Three electrons in a double well, in one dimension

Three electrons (ħ = m = 1) move in the continuum on the whole line, in the potential v(x) = −7/cosh²(x + 1.25) − 6/cosh²(x − 1.25). They have the softened Coulomb repulsion w(r) = 1/√(r² + 0.0625). E is the lowest doublet, and E′ the lowest quartet.

Bounds, including those on v and orbital energies, are rounded outwards (lower ones down, upper ones up). Gaps come from the printed numbers.

Cutting the line at ±6 with Neumann conditions can only lower E, and v ≥ −0.003 outside. With one, two or three electrons out there, their repulsion dropped and the rest bounded as below, the energy is at least −9.969 − 0.003 = −9.972, −5.612 − 2 × 0.003 = −5.618 or −3 × 0.003 = −0.009. So a lower bound for |x| < 6 holds on the whole line, up to −9.972.

Inside the cuts, orbitals 1 to 5 have energies of at least −5.612, −4.799, −3.187, −2.176, −0.991. Dropping w gives E ≥ −2 × 5.612 − 4.799 = −16.023.

A preliminary trial state gives E ≤ −13. Bazley's inequality w ≥ P[P(w + c)⁻¹P]⁻¹P − c holds for any projection P and shift c > 0. If P keeps the orbital products with energy under the cutoff −13 + 3c, all others stay at or above −13, and a finite matrix gives the bound. Projected singly, the pairs in the orbitals (1,1,2), even or odd under exchange, would trade means for harmonic means:
pair | number | ⟨w⟩ | 1/⟨1/(w + 0.5)⟩ − 0.5
(1,1) even | 1 | 2.186 | 1.754
(1,2) odd | 1.5 | 0.530 − 0.054 ≈ 0.476 | 0.449
(1,2) even | 0.5 | 0.530 + 0.054 ≈ 0.584 | 0.483
First order is about −16.023 + 2.186 + 1.5 × 0.476 + 0.5 × 0.584 ≈ −12.831. The cutoff −11.5 keeps twelve doublets and gives −13.255. The best trial state's main configurations in the first eight orbitals have these uncertified weights.
orbitals | energy | in that matrix's lowest state | in the best trial state
(1,1,2) | −2 × 5.612 − 4.799 = −16.023 | 0.9812 | 0.9478
(1,1,3) | −2 × 5.612 − 3.187 = −14.411 | 0.0109 | 0.0123
(1,2,5) | −5.612 − 4.799 − 0.991 = −11.402 | left out | 0.0086
(1,2,4) | −5.612 − 4.799 − 2.176 = −12.587 | 0.0034 | 0.0079
(2,3,3) | −4.799 − 2 × 3.187 = −11.173 | left out | 0.0075
(1,1,4) | −2 × 5.612 − 2.176 = −13.400 | 0.0031 | 0.0039
(1,2,2) | −5.612 − 2 × 4.799 = −15.210 | 0.0004 | 0.0025
all others | – | 0.0010 | 0.0095

Rayleigh–Ritz with walls at ±6 gives upper bounds, and gaps are relative to w's effect, 3.00.
c | cutoff | Neumann states | lower | upper | gap | time
0.5 | −11.5 | 12 | −13.26 | −12.89 | 12% | 50 ms
1 | −10 | 31 | −13.14 | −12.98 | 5.3% | 60 ms
2 | −7 | 96 | −13.083 | −13.009 | 2.5% | 70 ms
3 | −4 | 241 | −13.059 | −13.019 | 1.3% | 0.11 s
5 | 2 | 812 | −13.042 | −13.024 | 0.60% | 0.45 s
So −13.042 ≤ E ≤ −13.024. Removing electrons in turn (the least spin is lowest, by Lieb–Mattis) leaves two electrons in [−9.96843, −9.96838], costing 3.05557 to 3.07362, then one electron in [−5.61177, −5.61176], costing 4.35661 to 4.35667.

The same method encloses the other state.
state | bound without w (inside the cuts) | main orbitals and weight | lower | upper | minus E
lowest quartet | −13.598 | (1,2,3), 98% | −11.5637 | −11.5615 | [1.4603, 1.4805]

Other repulsions give:
w | E | E′ − E
0.1/√(r² + 0.0625) | [−15.70494, −15.70448] | [2.31727, 2.31784]
0.25/√(r² + 0.0625) | [−15.2383, −15.2358] | [2.16014, 2.16320]
0.5/√(r² + 0.0625) | [−14.4813, −14.4739] | [1.9101, 1.9193]
1.5/√(r² + 0.0625) | [−11.718, −11.673] | [1.0740, 1.1255]